How much frustration a ferromagnet on a modulated simple cubic lattice survives, J = (−0.5, −1, J₃, −0.5)

Spins 1/2 sit on an infinite simple cubic lattice with a periodic pattern of couplings. Its 3D cell has eight sites (A1 to A8), and A7(0,−1,0) is A7 shifted by (0,−1,0) cells. Each cell's 24 bonds form four symmetry classes:
class 1, J₁ = −0.5: A1–A5, A2–A3, A4–A7(0,−1,0), A6–A8(0,1,0) (making dimers)
class 2, J₂ = −1: A1–A2, A1–A2(0,1,0), A3–A5, A3–A5(0,−1,0), A4–A8, A4–A8(0,0,−1), A6–A7, A6–A7(0,0,1) (making chains)
class 3, J₃ > 0: A1–A5(0,0,1), A2–A3(0,0,1), A4–A7, A6–A8 (making dimers)
class 4, J₄ = −0.5: A1–A4(1,0,1), A1–A6, A2–A7(1,−1,1), A2–A8, A3–A4, A3–A6(1,−1,0), A5–A7, A5–A8(1,0,0) (making chains)
H = Σ J Sᵢ·Sⱼ counts each bond once, with ħ = 1. Bound J₃*, the largest J₃ at which the fully polarized state is a ground state.

Bounds are rounded outwards (lower ones down, upper ones up), and a tiny safety margin can shift even round values. Gaps and percentages come from the printed bounds.

Let p₁, p₂, p₃, p₄ average the singlet projector Π = 1/4 − S·S by class. A cell's energy exceeds the polarized state's by 2p₁ + 8p₂ − 4J₃p₃ + 4p₄. Three spins obey aΠ₁₂ + bΠ₂₃ ≥ Π₁₃/(1/a + 1/b) for a, b > 0, like conductances in series. The path A1–A6–A7(0,0,1)–A5(0,0,1) spans a class-3 bond. Sharing each ferromagnetic coupling among that path's symmetry copies gives 2 to its one class-2 bond and 1/2 to each of its two class-4 bonds. So J₃* ≥ 1/(1/2 + 2 × 2) = 2/9.

To test a magnon, tilt the spins by small angles proportional to u = 3, 3, 3, 0, 3, 1, 0, 1 on A1, A2, A3, A4, A5, A6, A7, A8, changing sign with each step along the third axis. A bond's Π is then proportional to (Δu)², and by class Σ(Δu)² is 0, 4 × 1² = 4, 2 × 6² = 72 and 4 × 2² + 4 × 3² = 52. So J₃* ≤ (4 + 0.5 × 52)/72 = 5/12 < 0.417.

Each of these optimized states lies below the polarized one for J₃ over its entry, by interval arithmetic.
state | J₃* ≤
one magnon, with Bloch phases (75°, 0°, −151°) per cell | 0.401
16 unentangled spins, repeated by (1,0,0) (1,−1,2) (0,1,0), with p₃ = 0.04 | 0.438
A search for compact bound states of two, three or four magnons found none that beats one magnon.

Spread the coefficients of 2p₁ + 8p₂ − 4J₃p₃ + 4p₄ over a cluster to make an operator W, perhaps with added terms whose weights cancel over equivalent places. If W ≥ 0, then summing its symmetry copies shows that no state lies below the polarized one, so J₃* ≥ J₃. Here are five of 38 clusters tried with tuned weights, each the best trade-off of bound and simplicity in its size range, except IV, picked as a weaker contrast:
I, a class-3 bond with six of its ten neighbours: A1, A5(0,0,1), A5, A1(0,0,1), A6, A7(0,0,1), A4(1,0,1), A8(1,0,1)
II, a hexagon with four of its 20 neighbours: A1, A2, A8, A4(0,0,1), A7(0,0,1), A5(0,0,1), A6, A3(0,0,1), A1(0,0,1), A4(0,1,1)
III, a hexagon with six of its 20 neighbours: A1, A2, A8, A4(0,0,1), A7(0,0,1), A5(0,0,1), A6, A3(0,0,1), A1(0,0,1), A4(0,1,1), A6(0,0,1), A3(0,1,1)
IV, a square with eight of its 16 neighbours: A1, A2, A3, A5, A4, A6, A7, A8, A1(0,−1,0), A2(0,1,0), A3(0,1,0), A5(0,−1,0)
V, a hexagon with eight of its 20 neighbours: A1, A2, A8, A4(0,0,1), A7(0,0,1), A5(0,0,1), A6, A3(0,0,1), A1(0,0,1), A4(0,1,1), A6(0,0,1), A3(0,1,1), A2(0,1,0), A8(0,0,1)
The table has the best J₃ at which a search by Newton's method certified each, to 0.001, with the number of free weights in brackets.
cluster | sites | equal weights | tuned weights | added pair terms | added four-site terms | gap relative to 0.401 | seconds
I | 8 | 0.222 | none free | none free | none free | 45% | 0.3
II | 10 | 0.278 | 0.279 (4) | 0.281 (10) | 0.283 (86) | 29% | 4
III | 12 | 0.207 | 0.286 (6) | 0.293 (17) | not run | 27% | 4
IV | 12 | 0.166 | 0.222 (3) | 0.222 (5) | not run | 45% | 3
V | 14 | 0.209 | 0.288 (8) | 0.300 (28) | not run | 25% | 30

At J₃ = 0.28, number the sites of III from 1 to 12 and share out these weights evenly:
Π, class 1, total 2: 2 over 5–10, 6–9
Π, class 2, total 8: 3.8 over 1–2, 3–4; 3.8 over 5–7, 6–8; 0.4 over 5–11, 6–12
Π, class 3, total −1.12: −0.72 over 1–6, 4–5; −0.4 over 2–8, 3–7
Π, class 4, total 4: 2.1 over 1–7, 4–8; 0.9 over 2–3; 1.1 over 5–6; −0.1 over 9–11, 10–12
Interval Cholesky factorization proves W ≥ 0.011 outside the polarized multiplet, where it vanishes, so J₃* ≥ 0.28. The table's 0.286 comes from a separate certificate at that J₃, with the weights tuned to seven decimals.

The best lower bound is the table's entry for V with added pair terms, whose certificate isn't printed. So 0.300 ≤ J₃* ≤ 0.401. Cluster V closes 44% of the distance from 2/9 to 0.401. No state tried beats the single magnon's 0.401, but the bounds leave room for one.